Random pinning in a harmonic square bilayer: the zero-point energy

Atoms of mass 1 on the infinite square bilayer (one layer directly above the other) have one displacement x each. A site has 4 in-plane bonds and 1 interlayer bond. A bond costs ½K(x_i − x_j)², with K = 1 (in-plane) and 1 (interlayer), and each site has a tether 2x². Independently, with probability 1/2, each tether is removed.
Bound the quantum ground-state energy per atom, e, with ħ = 1.

Bounds and ranges, including those in percent, are rounded outwards (lower ends down, upper ends up). Gaps and other percentages come from the printed bounds.

Let ξ = 1 or 0 be the factor on a tether's stiffness, so that ξ_k = ⟨ξᵏ⟩ = 1/2 for every k ≥ 1. With D the force-constant matrix in mass-weighted coordinates, e = ½ tr √D per atom. This is 1.487812 to 1.487813 if every ξ = 1, and 1.082092 to 1.082114 if every ξ = 0. It is jointly concave in the ξ's and, as a trace norm, jointly convex in their square roots. By Jensen's inequality, the uniform crystal with ξ = 1/2 gives e ≤ 1.305, and that with ξ = 1/4 = ⟨√ξ⟩² gives e ≥ 1.200. Raising one ξ lowers D^(−1/2), and with it the slope of e in any other, so e is also concave in the probability. Two pure domains thus give e ≥ 1/2 × 1.487812 + 1/2 × 1.082092 ≥ 1.284.

At most μ₀ = 1 mode per atom can have ω > 0. The moments μ_k = tr Dᵏ per atom are sums over closed walks on the atoms. Staying has the weight (5 + 4ξ)/m, and stepping along a bond −K/m. Using one tether j times brings a factor ξ_j:
μ₁ = 5 + 4ξ₁ = 7
μ₂ = 30 + 40ξ₁ + 16ξ₂ = 58
μ₃ = 200 + 360ξ₁ + 240ξ₂ + 64ξ₃ = 532
μ₄ = 1436 + 3200ξ₁ + 2720ξ₂ + 160ξ₁² + 1280ξ₃ + 256ξ₄ = 5204

Now 2e sums ω over the modes, and μ_k sums ω²ᵏ. By Hölder's inequality, e ≤ ½√(μ₀μ₁) ≤ 1.3229 and e ≥ ½√(μ₁³/μ₂) ≥ 1.2159. Polynomials that are nonnegative for ω ≥ 0 and have no odd power beyond ω, summed over the modes, do better:
(ω − 2)²(ω − 3)²(ω² + 10ω + 31) = ω⁶ − 32ω⁴ + 583ω² − 1500ω + 1116 ≥ 0, so 3000e ≤ 1116μ₀ + 583μ₁ − 32μ₂ + μ₃, or e ≤ 1.2910.
ω(ω − 3)⁴(ω³ + 12ω² + 52.2ω + 86.4) = ω⁸ − 37.8ω⁶ + 567ω⁴ − 5103ω² + 6998.4ω ≥ 0, so 13996.8e ≥ 5103μ₁ − 567μ₂ + 37.8μ₃ − μ₄, or e ≥ 1.2674.

Such polynomials with n double roots need the moments up to μ_2n, and the best roots are Gauss nodes. The moments are exact, from an expansion in the fluctuations of ξ with the listed number of terms.
n | μ_2n/μ_(2n−1) | terms | e ≥ | e ≤ | gap/upper bound | seconds from n − 1 to n
2 | 9.78 | 29 | 1.2762 | 1.2906 | 1.1% | 0.001
3 | 10.5 | 103 | 1.2849 | 1.2883 | 0.26% | 0.002
4 | 11.0 | 348 | 1.28699 | 1.28791 | 0.071% | 0.003
5 | 11.4 | 1144 | 1.287565 | 1.287834 | 0.021% | 0.006
6 | 11.6 | 3686 | 1.287734 | 1.287816 | 0.0064% | 0.01
8 | 12.0 | 36798 | 1.287802 | 1.287811 | 0.00070% | 0.2
In all, 1.287802 ≤ e ≤ 1.287811.

The random mixture lies 0.220% to 0.223% above two pure domains. At other probabilities, with n = 11:
probability | μ₁ | μ₂ | e ≥ | e ≤ | excess over domains
0.1 | 8.6 | 80.4 | 1.448106 | 1.448107 | 0.059% to 0.060%
0.25 | 8 | 72 | 1.388291 | 1.388292 | 0.137% to 0.138%
0.75 | 6 | 44 | 1.186056 | 1.186064 | 0.212% to 0.215%
0.9 | 5.4 | 35.6 | 1.124068 | 1.124120 | 0.123% to 0.130%